Pairing of 12 active spin-½ fermions in an evenly spaced ladder of 4-fold levels: quasi-spin bounds

The model keeps six levels at ε = 0, 1, 2, 3, 4, 5 (in model units), with room for 2, 2, 2, 2, 2, 2 time-reversed pairs. Of the 12 spin-½ fermions, one in level 2 and one in level 6 stay unpaired (seniority 2), and their fixed energy 6 is left out. With p_j pairs in level j, and S₊ = Σ S_j₊ creating a pair in any state,
H = 2 p₂ + 4 p₃ + 6 p₄ + 8 p₅ + 10 p₆ − G S₊S₋, G = 0.25.
Bound the lowest energy E in this sector.

Bounds are rounded outwards (lower ones down, upper ones up), and the terms that go into them to the safe side. Gaps come from the printed numbers, unless stated otherwise.

Blocking leaves Ω = 2, 1, 2, 2, 2, 1 places for 5 pairs. The levels are quasi-spins 1, 1/2, 1, 1, 1, 1/2, with S_j₊S_j₋ = p_j(Ω_j − p_j + 1). The Fermi sea p = (2, 1, 2, 0, 0, 0) gives E ≤ 10 − 0.25·(2·1 + 1·1 + 2·1) = 8.75. The total quasi-spin is ≤ 5, so its Casimir gives S₊S₋ ≤ 5·6 = 30 and E ≥ 10 − 0.25·30 = 2.5. The state φ that attains 30 fills each level to 1/2, and has energy (1/2)·48 − 7.5 ≤ 16.500.

Schur complement. The state φ draws 5 of 10 places without replacement, so its energy variance is (5·5/9)·[336/10 − (48/10)²] ≤ 29.3334. Orthogonal to φ the quasi-spin is ≤ 4, so S₊S₋ ≤ 4·5 and H ≥ 10 − 0.25·20 = 5. The lower root of (16.5 − E)(5 − E) = 29.3334 gives E ≥ 2.850.

Cauchy–Schwarz. Here the hole ordering S₊S₋ = S₋S₊ does better. With weights w = 0.08, 0.06, 0.21, 0.24, 0.24, 0.17 of sum 1, S₋S₊ ≤ Σ S_j₋S_j₊/w_j, so H ≥ Σ f_j(p_j) with convex f_j:
f₁ = −(0.25/0.08)(p + 1)(2 − p), increments 0, 6.250
f₂ = 2 p − (0.25/0.06)(p + 1)(1 − p), increments 6.167
f₃ = 4 p − (0.25/0.21)(p + 1)(2 − p), increments 4.000, 6.381
f₄ = 6 p − (0.25/0.24)(p + 1)(2 − p), increments 6.000, 8.083
f₅ = 8 p − (0.25/0.24)(p + 1)(2 − p), increments 8.000, 10.083
f₆ = 10 p − (0.25/0.17)(p + 1)(1 − p), increments 11.471
The 5 smallest increments end at 6.250 (next: 6.381) and give p = (2, 1, 1, 1, 0, 0), so E ≥ 0 + 2 + 1.619 + 3.9166 − 2.0834 − 1.4706 ≥ 3.981.

Two-level pieces. Write H as a sum of five pieces, each with one step of the spectrum and a share of G, so that E is at least the sum of their minima. With q pairs above level k, a piece is tridiagonal in q, for two quasi-spins that Perron–Frobenius makes maximal.
k | piece | quasi-spins | q | lowest ≥
1 | 2 q − 0.0025 S₊S₋ | 1, 4 | 3 to 5 | 5.9498
2 | 2 q − 0.05 S₊S₋ | 3/2, 7/2 | 2 to 5 | 3.1881
3 | 2 q − 0.145 S₊S₋ | 5/2, 5/2 | 0 to 5 | −1.3159
4 | 2 q − 0.05 S₊S₋ | 7/2, 3/2 | 0 to 3 | −0.8119
5 | 2 q − 0.0025 S₊S₋ | 9/2, 1/2 | 0 to 1 | −0.0626
Piece 1 has diagonal (5.95, 7.945, 9.95) and off-diagonal −0.0025·(√40, √40). Shifted by −5.9498, its pivots are 0.000200, 0.745, 4.0 > 0.
Piece 2 has diagonal (3.25, 5.05, 7.05, 9.25) and off-diagonal −0.05·(√45, 8, √45). Shifted by −3.1881, its pivots are 0.0619, 0.0445, 0.263, 5.6 > 0.
Piece 5 has diagonal (−0.0625, 1.9375) and off-diagonal −0.0025·(5). Shifted by 0.0626, its pivots are 0.000100, 0.44 > 0.
Summing all five, E ≥ 6.947.

Barta. No off-diagonal element of H is positive, so E is at least the least local energy Hψ/ψ of any ψ > 0. With the amplitude Π x_j^p_j on each placement of the 5 pairs, Hψ/ψ = Σ 2ε_j p_j − G[5 + (Σ p_j/x_j)(Σ (Ω_j − p_j) x_j)]. For x = 1, 1, 0.696, 0.236, 0.164, 0.164, the five lowest of the 70 fillings p and the highest are
(2, 1, 2, 0, 0, 0): 10 − 0.25·(5 + 5.8736·0.964) ≥ 7.334
(2, 1, 0, 2, 0, 0): 14 − 0.25·(5 + 11.4746·1.884) ≥ 7.345
(0, 0, 0, 2, 2, 1): 38 − 0.25·(5 + 26.7673·4.392) ≥ 7.359
(2, 0, 0, 2, 1, 0): 20 − 0.25·(5 + 16.5722·2.72) ≥ 7.480
(1, 0, 0, 2, 2, 0): 28 − 0.25·(5 + 21.6697·3.556) ≥ 7.485
(0, 1, 2, 0, 1, 1): 28 − 0.25·(5 + 16.0687·2.636) ≥ 16.160
So E ≥ 7.334.

The projected BCS state (S₁₊ + 0.68 S₂₊ + 0.38 S₃₊ + 0.089 S₄₊ + 0.05 S₅₊ + 0.034 S₆₊)⁵|blocked⟩/5! has a squared norm of about 0.0136, the t⁵ coefficient of (1 + t)² (1 + 0.4624 t) (1 + 0.1444 t)² (1 + 0.007921 t)² (1 + 0.0025 t)² (1 + 0.001156 t). It has ⟨p⟩ ≈ 1.96, 0.962, 1.77, 0.219, 0.0714, 0.0166 and, from unrounded values, Σ 2ε_j⟨p_j⟩ ≤ 11.04077 and ⟨S₊S₋⟩ ≥ 11.71166, so E ≤ 11.04077 − 0.25·11.71166 ≤ 8.1129. Barta's least and greatest local energies Hψ/ψ for a converged ψ > 0 (70 components, 30 ms) give 8.0920 ≤ E ≤ 8.0921, with ⟨p⟩ ≈ 1.96, 0.962, 1.75, 0.232, 0.0726, 0.0174. That upper bound is a gain of 0.6579 on the sea, of which this projected state misses 3.2%.

The column G = 0.25 gives the gap from each lower bound above to 8.0921, as a share of that gain. The other two use their own gains, and retuned, unrounded bounds.
method | G = 0.0625 | G = 0.25 | G = 1 | time
Casimir | 6093% | 850% | 81% | <1 ms
Schur | 11219% | 797% | 36% | <1 ms
Cauchy–Schwarz | 2691% | 625% | 139% | 90 ms
two-level pieces | 160% | 174% | 12% | 0.1 s
Barta | 252% | 115% | 8.1% | 60 ms